A two-dimensional donor in a disc with a harmonic potential: hypervirial bounds

In effective atomic units, H = −½∇² − 1/r + 0.03125r² acts in the 2D continuum region r < 3, with ψ = 0 at r = 3. States go as e^(imφ). Use moments of the density to locate E, the lowest level with m = −2, and its force on the wall at r = R = 3, meaning −∂E/∂R at fixed potential. Levels are counted within that sector.

Bounds, including intermediate ones, are rounded outwards (lower ones down, upper ones up), and the e at which the search starts is rounded down. Gaps come from the printed numbers.

With r = 3x and e = 18E, u = √r × (radial function) obeys −u″ + Qu = eu, where Q = (15/4)/x² − 6/x + (81/16)x². Let ∫u² dx = 1 and w = u′(1)². For g(0) = 0, the commutator with g∂ + ∂g gives ⟨Dg⟩ = g(1)w, where Dg = ½g‴ + 2(e − Q)g′ − Q′g. So
  g = x: w = 2e + 6⟨1/x⟩ − (81/4)⟨x²⟩
  g = x²: w = 4e⟨x⟩ − (15/2)⟨1/x⟩ + 18 − (243/8)⟨x³⟩
  g = x³: w = 6e⟨x²⟩ − 12 + 30⟨x⟩ − (81/2)⟨x⁴⟩
  g = x⁴: w = 8e⟨x³⟩ − (21/2)⟨x⟩ + 42⟨x²⟩ − (405/8)⟨x⁵⟩
  g = x⁵: w = 10e⟨x⁴⟩ + 54⟨x³⟩ − (243/4)⟨x⁶⟩
  g = x⁶: w = 12e⟨x⁵⟩ + (45/2)⟨x³⟩ + 66⟨x⁴⟩ − (567/8)⟨x⁷⟩
  g = x⁷: w = 14e⟨x⁶⟩ + 60⟨x⁴⟩ + 78⟨x⁵⟩ − 81⟨x⁸⟩
  g = x⁸: w = 16e⟨x⁷⟩ + (231/2)⟨x⁵⟩ + 90⟨x⁶⟩ − (729/8)⟨x⁹⟩
If Dg > 0 inside and g(1) ≤ 0, the two sides have opposite signs, so no level has that e. Dg is linear in e, so checking two energies excludes all between. The windows below are placed knowing the levels, from local-energy bounds.

The term 0.03125r² is at least 0. Removing the wall at r = 3 lowers every level, to the Coulomb level n = 2 + 1/2 = 5/2, so E ≥ −1²/(2·2.5²) = −0.08000. The search therefore starts at e = −2.

g = 3x − 7x² + 4x³ has g(1) = 0 and
  x·Dg = e(6x − 28x² + 24x³) + 141/2 − 174x + 120x² − (243/4)x³ + (1701/8)x⁴ − 162x⁵.
At e = −2 that is 141/2 − 186x + 176x² − (435/4)x³ + (1701/8)x⁴ − 162x⁵, whose coefficients of x^j(1 − x)^(5 − j) are 141/2, 333/2, 137, 33/4, 1053/8, 19/8.
At e = 7 that is 141/2 − 132x − 76x² + (429/4)x³ + (1701/8)x⁴ − 162x⁵, which stays above 1.1 on 0 < x < 1, coming closest near x = 0.66.
This excludes −2 ≤ e ≤ 7.

g = x − 2x² + 17x³ − 50x⁴ + 50x⁵ − 16x⁶ has g(1) = 0 and
  x·Dg = e(2x − 8x² + 102x³ − 400x⁴ + 500x⁵ − 192x⁶) + 21 − 240x + 1035x² − (8481/4)x³ + (9603/4)x⁴ − (3489/2)x⁵ + (10125/4)x⁶ − (6075/2)x⁷ + 1134x⁸.
At e = 7 that is 21 − 226x + 979x² − (5625/4)x³ − (1597/4)x⁴ + (3511/2)x⁵ + (4749/4)x⁶ − (6075/2)x⁷ + 1134x⁸, which stays above 3.6 on 0 < x < 1, coming closest near x = 0.20.
At e = 12 that is 21 − 216x + 939x² − (3585/4)x³ − (9597/4)x⁴ + (8511/2)x⁵ + (909/4)x⁶ − (6075/2)x⁷ + 1134x⁸, which stays above 0.41 on 0 < x < 1, coming closest near x = 0.61.
This excludes 7 ≤ e ≤ 12.

g = x − 9x² + 136x³ − 1056x⁴ + 3216x⁵ − 4520x⁶ + 2983x⁷ − 751x⁸ has g(1) = 0 and
  x·Dg = e(2x − 36x² + 816x³ − 8448x⁴ + 32160x⁵ − 54240x⁶ + 41762x⁷ − 12016x⁸) + 147/2 − 1794x + 15168x² − (177489/4)x³ + (577899/8)x⁴ − 124848x⁵ + (398787/2)x⁶ − 262962x⁷ + 320355x⁸ − 241623x⁹ + (547479/8)x¹⁰.
At e = 28 that is 147/2 − 1738x + 14160x² − (86097/4)x³ − (1314453/8)x⁴ + 775632x⁵ − (2638653/2)x⁶ + 906374x⁷ − 16093x⁸ − 241623x⁹ + (547479/8)x¹⁰, which stays above 1.2 on 0 < x < 1, coming closest near x = 0.73.
At e = 37 that is 147/2 − 1720x + 13836x² − (56721/4)x³ − (1922709/8)x⁴ + 1065072x⁵ − (3614973/2)x⁶ + 1282232x⁷ − 124237x⁸ − 241623x⁹ + (547479/8)x¹⁰, which stays above 2.2 on 0 < x < 1, coming closest near x = 0.37.
This excludes 28 ≤ e ≤ 37.

Local-energy bounds show that the lowest level is the only one between e = 12 and 28, with the next Δ ≈ 41.7 higher. For each degree of g, linear programs extend chains of excluded windows inwards from those two values until the steps become small, each aimed part of the way to the known level and checked exactly. On what is left, any g with g(1) = 1 puts w between the extremes of Dg.
degree | new windows | e ≥ | e ≤ | gap/Δ | w ≥ | w ≤ | seconds
4 | 0 | 12 | 28 | 0.38 | 26 | 61 | 0.05
6 | 3 | 13 | 28 | 0.36 | 30 | 61 | 0.1
8 | 13 | 17.1 | 19.0 | 0.046 | 37.5 | 41.4 | 0.3
10 | 15 | 17.61 | 17.80 | 0.0046 | 38.57 | 38.95 | 0.5
12 | 11 | 17.722 | 17.740 | 4.3e-4 | 38.792 | 38.828 | 0.5
14 | 19 | 17.72805 | 17.72869 | 1.5e-5 | 38.8042 | 38.8056 | 1
The best of these give 0.984891 ≤ E ≤ 0.984928, and the force w/(2R³) = w/54 lies between 0.718596 and 0.718623.

The eigenfunction has e ≈ 17.73, ⟨1/x⟩ ≈ 1.828, ⟨x⟩ ≈ 0.5942 and ⟨x²⟩ ≈ 0.3764 (uncertified), so the first relation reads w ≈ 35.46 + 10.97 − 7.62 ≈ 38.8.